Magnetization steps of spins 3/2 on an octagonal bipyramid

All 10 sites have spin s = 3/2. H = Σ J Sᵢ·Sⱼ over 24 bonds:
J = 1 on the path 1–2–…–9, 1–8, 1–9, 1–10, 2–9, 2–10, 3–9, 3–10, 4–9, 4–10, 5–9, 5–10, 6–9, 6–10, 7–9, 7–10, 8–10
Bound the lowest energy E(S) of each total spin. With M the total Sᶻ, which M are provably the ground state's in H − hM?

Bounds on E(S) are rounded outwards (lower ones down, upper ones up). Gaps, steps and percentages come from the printed numbers.

The polarized state has E(15) = 24×2.25 = 54. A magnon Σ uᵢS⁻ᵢ lowers this by ε if εuᵢ = Σⱼ J sⱼ(uᵢ − uⱼ). Here Σⱼ J sⱼ is 6 on {1…8} and 12 on {9,10}, which leads to ε(ε − 6)²(ε − 9)(ε − 12)(ε − 15)(ε² − 12ε + 63/2)² = 0. The largest ε is 15. With each spin split into 2s spins 1/2, magnons are bosons whose hard cores and SᶻSᶻ repulsion (J > 0) only raise the energy, so E(15 − k) ≥ 54 − 15k, and ε is the saturation field. A mode with this ε has u = 1 on {1…8} and −4 on {9,10}.

For S = 9, split H − (710/77)M into solvable pieces and their symmetry images, whose minima add up to a lower bound. S(A) sums the spins on the sites A, and a ⊗ b → c gives the sizes of two spins and of their sum. M′ is a piece's own M:
  (50/77) S₁·S₂ − (150/77)M′ is least at 3/2 ⊗ 3/2 → 2: (50/77)×(−3/4) − (150/77)×2 = −675/154; likewise S₁·S₈, S₂·S₃, S₃·S₄, S₄·S₅, S₅·S₆, S₆·S₇ and S₇·S₈
  (27/308) S(1,2,9)² − (135/308)M′ is least at spin 3/2: (27/308)×(15/4) − (135/308)×(3/2) = −405/1232 [16 images]
  (10/77) S(9,10)·S(1,2,3,5,7) − (5/7)M′ is least at 3 ⊗ 15/2 → 9/2: (10/77)×(−51/2) − (5/7)×(9/2) = −1005/154 [8 images]
Bonds in several pieces get their full J: 50/77 + 2×27/154 = 1 on 1–2; 2×27/154 + 5×10/77 = 1 on 1–9 (and bonds equivalent by symmetry). The pieces' fields total 2×150/77 + 5×5/7 + 4×135/308 = 710/77 on 1…8; 8×5/7 + 8×135/308 = 710/77 on 9, 10. Subtract the squares' s(s+1) terms, 1215/77. The sum is −8×675/154 − 16×405/1232 − 8×1005/154 − 1215/77 = −8340/77, so at M = S, E(S) ≥ −8340/77 + (710/77)S.

A moment bound minimizes ⟨H⟩ requiring only ⟨O†O⟩ ≥ 0 for spin polynomials O of a given degree (at degree 3, scalars and vectors on connected sites), and that S² acts as S(S+1) in the moments used. From degree 2 it also uses two facts about a sector's lowest state: ⟨[H, Sᵢ·Sⱼ×Sₖ]⟩ = 0, and ⟨[O, [H, O]]⟩ ≥ 0 for O = Σ c Sᵢ·Sⱼ. At S = 9 the sizes are 6 (<0.1 s), 76 (<0.1 s) and 509 (2 s) moments. Certified bounds on E(S), with the pieces retuned for each S:
S | multiplets | magnons ≥ | pieces ≥ | degree 1 ≥ | degree 2 ≥ | degree 3 ≥ | trial ≤
14 | 9 | 39.000 | 37.800 | 7.499 | 38.999 | 38.999 | 39.000
13 | 45 | 24.000 | 22.281 | −6.501 | 24.999 | 24.999 | 25.001
12 | 165 | 9.000 | 8.402 | −19.501 | 11.999 | 11.999 | 12.001
11 | 485 | −6.000 | −4.400 | −30.499 | −0.001 | −0.001 | 0.001
10 | 1197 | −21.000 | −15.600 | −34.061 | −11.001 | −11.001 | −10.999
9 | 2553 | −36.000 | −25.325 | −37.122 | −21.001 | −21.001 | −20.999
8 | 4785 | −51.000 | −31.000 | −39.682 | −24.227 | −24.001 | −23.999
7 | 7965 | −66.000 | −35.000 | −41.742 | −26.956 | −26.688 | −26.647
6 | 11,845 | −81.000 | −39.000 | −43.300 | −29.184 | −28.875 | −28.824
5 | 15,753 | −96.000 | −42.000 | −44.357 | −30.908 | −30.583 | −30.525
4 | 18,657 | −111.000 | −42.000 | −44.911 | −32.125 | −31.805 | −31.741
3 | 19,425 | −126.000 | −42.000 | −44.959 | −32.831 | −32.529 | −32.464
2 | 17,225 | −141.000 | −42.000 | −44.494 | −33.022 | −32.749 | −32.687
1 | 11,925 | −156.000 | −42.000 | −43.489 | −32.693 | −32.455 | −32.402
0 | 4269 | −171.000 | −42.000 | −41.251 | −31.834 | −31.632 | −31.596

Relative to the spectrum's width, about 54 + 32.687 = 86.687, the worst gaps to the trial energies are 161% for magnons (at S = 0), 13% for pieces (at S = 5), 36% for degree 1 (at S = 12), 0.44% for degree 2 (at S = 4) and 0.075% for degree 3 (at S = 3).

M = S is lowest wherever its trial energy − hS is below the lower bound − hS′ of every other spin S′. That proves these steps below saturation:
  M = 2 between h = 0 and −32.529 + 32.687 = 0.158
  M = 3 between h = −32.464 + 32.749 = 0.285 and −31.805 + 32.464 = 0.659
  M = 4 between h = −31.741 + 32.529 = 0.788 and −30.583 + 31.741 = 1.158
  M = 5 between h = −30.525 + 31.805 = 1.28 and −28.875 + 30.525 = 1.65
  M = 6 between h = −28.824 + 30.583 = 1.759 and −26.688 + 28.824 = 2.136
  M = 7 between h = −26.647 + 28.875 = 2.228 and −24.001 + 26.647 = 2.646
  M = 8 between h = −23.999 + 26.688 = 2.689 and −21.001 + 23.999 = 2.998
  M = 9 between h = −20.999 + 24.001 = 3.002 and −11.001 + 20.999 = 9.998
  M = 10 between h = −10.999 + 21.001 = 10.002 and −0.001 + 10.999 = 10.998
  M = 11 between h = 0.001 + 11.001 = 11.002 and 11.999 − 0.001 = 11.998
  M = 12 between h = 12.001 + 0.001 = 12.002 and 24.999 − 12.001 = 12.998
  M = 13 between h = 25.001 − 11.999 = 13.002 and 39 − 25.001 = 13.999
  M = 14 between h = 39 − 24.999 = 14.001 and 54 − 39 = 15
The widest of these, at 3/5 of the full M, spans 47% of the saturation field. With the upper and lower bounds swapped, the same test shows that S = 0 and 1 are never lowest at any h ≥ 0.